TM gap above band 1 of a centred rectangular photonic crystal of round rods, with plane group cm

Light in the plane of an infinite crystal obeys −∇²E = (2πν)² εE, for the field perpendicular to the plane, where ν is 1 over the vacuum wavelength. The cell is spanned by perpendicular vectors of lengths 1 and 1.5, with the extra translation (1/2, 1/2). With centres in fractional coordinates, ε = 12 in discs of radius 0.05 centred at (0.2, 0.7) and (0.3, 0.2); ε = 12 in a disc of radius 0.07 centred at (0, 1/2); and ε = 1 elsewhere. Bound max ν₁(k) and min ν₂(k) over the Brillouin zone.

Bounds, including that on |k|, are rounded outwards (lower ones down, upper ones up). So are the percentages that bound gap/midgap, which come from the printed bounds on ν.

Wave vectors are listed in the reciprocal basis, so exp(2πi G·r) is periodic for integers G = (h, j) with h + j even, and |G|² = h² + (4/9)j². The discs fill f = 4×π×0.05²/1.5 ≈ 0.02094 and 2×π×0.07²/1.5 ≈ 0.02053 of the cell. So ε has mean 1.456 and Fourier coefficients 11 × Σ f F S, where F = 2J₁(x)/x at x = 2π|G| × radius, and S is the mean of exp(−2πi G·r) over the centres. These are the first few, with each entry calculated from unrounded values:

G | G² | x | F | S | coefficient
(1, 1) | 13/9 | 0.38, 0.53 | 0.982, 0.965 | −0.095 + 0.294i, −1 | −0.240 + 0.067i
(0, 2) | 16/9 | 0.42, 0.59 | 0.978, 0.958 | −0.809 − 0.588i, 1 | 0.034 − 0.132i
(2, 0) | 4 | 0.63, 0.88 | 0.951, 0.906 | −0.809, 1 | 0.027
(1, 3) | 5 | 0.70, 0.98 | 0.940, 0.884 | 0.25 − 0.182i, −1 | −0.145 − 0.039i
(2, 2) | 52/9 | 0.76, 1.06 | 0.930, 0.867 | 0.655 + 0.476i, 1 | 0.336 + 0.102i
(0, 4) | 64/9 | 0.84, 1.17 | 0.915, 0.838 | 0.309 + 0.951i, 1 | 0.254 + 0.200i
(3, 1) | 85/9 | 0.97, 1.35 | 0.888, 0.788 | 0.25 − 0.769i, −1 | −0.127 − 0.157i

Write [g] for a function's matrix in the kept plane waves. Ritz's method, with [ε], gives upper bounds. By Cauchy–Schwarz, multiplication by a positive g is at least the operator that is [1/g]⁻¹ on those waves and 0 on the rest. Apply that to g = c − ε, with a constant c > 12. The omitted waves then decouple and see ε = c. So replacing [ε] by c − [1/g]⁻¹ gives lower bounds, so long as each omitted wave has |k + G|² ≥ cν².

For example, at k = (1/2, 1/2) keep the two waves with |k + G|² = 13/36, the next having 1.25. The better standing wave puts 0.0415 + 0.0226 of its square in the discs, so its Ritz value is ν² ≈ (13/36)/(0.0641×12 + 0.9359×1), and ν₁ ≤ 0.461. For ν = 0.295, c ≈ 14.36, and the replacement's larger eigenvalue is c − 1/(0.0641×0.42373 + 0.9359×0.074850) ≈ 4.073, at most |k|²/ν² ≈ 4.150. So ν₁ ≥ 0.295 there.

Symmetry and time reversal leave 1/4 of the zone, a quadrilateral with corners Γ = (0, 0), (0, 1), (13/18, 0) and (5/18, 1). There |k| ≤ 0.723, so c = (least omitted |G| − 0.723)²/0.77², rounded down, serves up to ν = 0.77. Where a coarse search puts the edges:

waves | next G² | c | ν₁ at (5/24, 1) | ν₂ at (1/2, 1/2) | time
17 | 64/9 | 6.37 | ≤ 0.513, no lower bound | ≤ 0.538, no lower bound | 5 ms
43 | 20 | 23.7 | [0.463, 0.503] | [0.504, 0.534] | 12 ms
133 | 541/9 | 83.3 | [0.4943, 0.4980] | [0.5283, 0.5312] | 87 ms
347 | 149 | 222 | [0.49682, 0.49769] | [0.53018, 0.53075] | 1.0 s

With 347 waves, the symmetry points and corners have:

k | vacuum ν² | ν₁ | ν₂
Γ | 0, 13/9 (×4) | [0.000, 0.001] | [0.719, 0.721]
(1/2, 1/2) | 13/36 (×2) | [0.438, 0.440] | [0.530, 0.531]
(0, 1) | 4/9 (×2) | [0.488, 0.490] | [0.549, 0.551]
(13/18, 0) | 0.52 (×3) | [0.495, 0.497] | [0.585, 0.587]

The quadratic form is convex in k. So on a triangle, the top Ritz value in the centre's lowest state is greatest at a corner, and bounds ν₁ from above. Five triangles give ν₁ ≤ 0.5690:

corners | its ν there
Γ, (0, 1), (5/18, 1) | 0.1065, 0.5269, 0.5690
Γ, (13/36, 0), (1/2, 1/2) | 0.0435, 0.2947, 0.4874
Γ, (1/2, 1/2), (5/36, 1/2) | 0.0429, 0.4875, 0.2948
(5/36, 1/2), (1/2, 1/2), (5/18, 1) | 0.3236, 0.4612, 0.5463
(13/36, 0), (13/18, 0), (1/2, 1/2) | 0.3234, 0.5432, 0.4614

For ν₂, take the lower-bound form, replace it by its tangent in k at the centre, and add a large penalty, of rank one, on its own lowest state there. The least eigenvalue is then at most ν₂², and concave in k, so it's least at a corner. Five triangles give ν₂ ≥ 0.4622:

corners | its ν there
Γ, (0, 1), (5/18, 1) | 0.6671, 0.4942, 0.5030
Γ, (13/36, 0), (1/4, 1/4) | 0.7100, 0.6642, 0.6654
Γ, (1/2, 1/2), (5/18, 1) | 0.6755, 0.4622, 0.4875
(1/4, 1/4), (13/36, 0), (1/2, 1/2) | 0.6646, 0.6640, 0.4711
(13/36, 0), (13/18, 0), (1/2, 1/2) | 0.6486, 0.5550, 0.4779

Now bisect the worst cell repeatedly, each half keeping its parent's bound if that is better.

triangles | max ν₁ ≤ | min ν₂ ≥ | gap/midgap ≥ | time
2 + 2 | 0.5746 | 0.4347 | not proved | 0.9 s
5 + 5 | 0.5690 | 0.4622 | not proved | 3.1 s
20 + 20 | 0.5140 | 0.5112 | not proved | 13 s
80 + 80 | 0.4983 | 0.5296 | 6.0% | 37 s
240 + 240 | 0.4982 | 0.5301 | 6.2% | 110 s

So 0.4982 < ν < 0.5301 has no TM mode. Conversely ν₁ ≥ 0.4972 at (15/64, 1) and ν₂ ≤ 0.53075 at (1/2, 1/2), which encloses both edges and limits the ratio to 6.6%. Before rounding, the cutoff's uncertainty in those two levels makes up nearly all of the enclosures' combined width. Those two Ritz states hold 64% and 30% of their electric energy where ε = 12.

TE modes fill this gap: band 1 runs from 0 at Γ to above 0.677 at (13/18, 0).

With 149 waves and other sizes:

radius | max ν₁ | min ν₂
0.035, 0.055 | [0.554, 0.564] | [0.560, 0.568]
0.045, 0.065 | [0.512, 0.520] | [0.538, 0.545]
0.055, 0.075 | [0.473, 0.480] | [0.511, 0.518]
0.065, 0.085 | [0.439, 0.445] | [0.483, 0.489]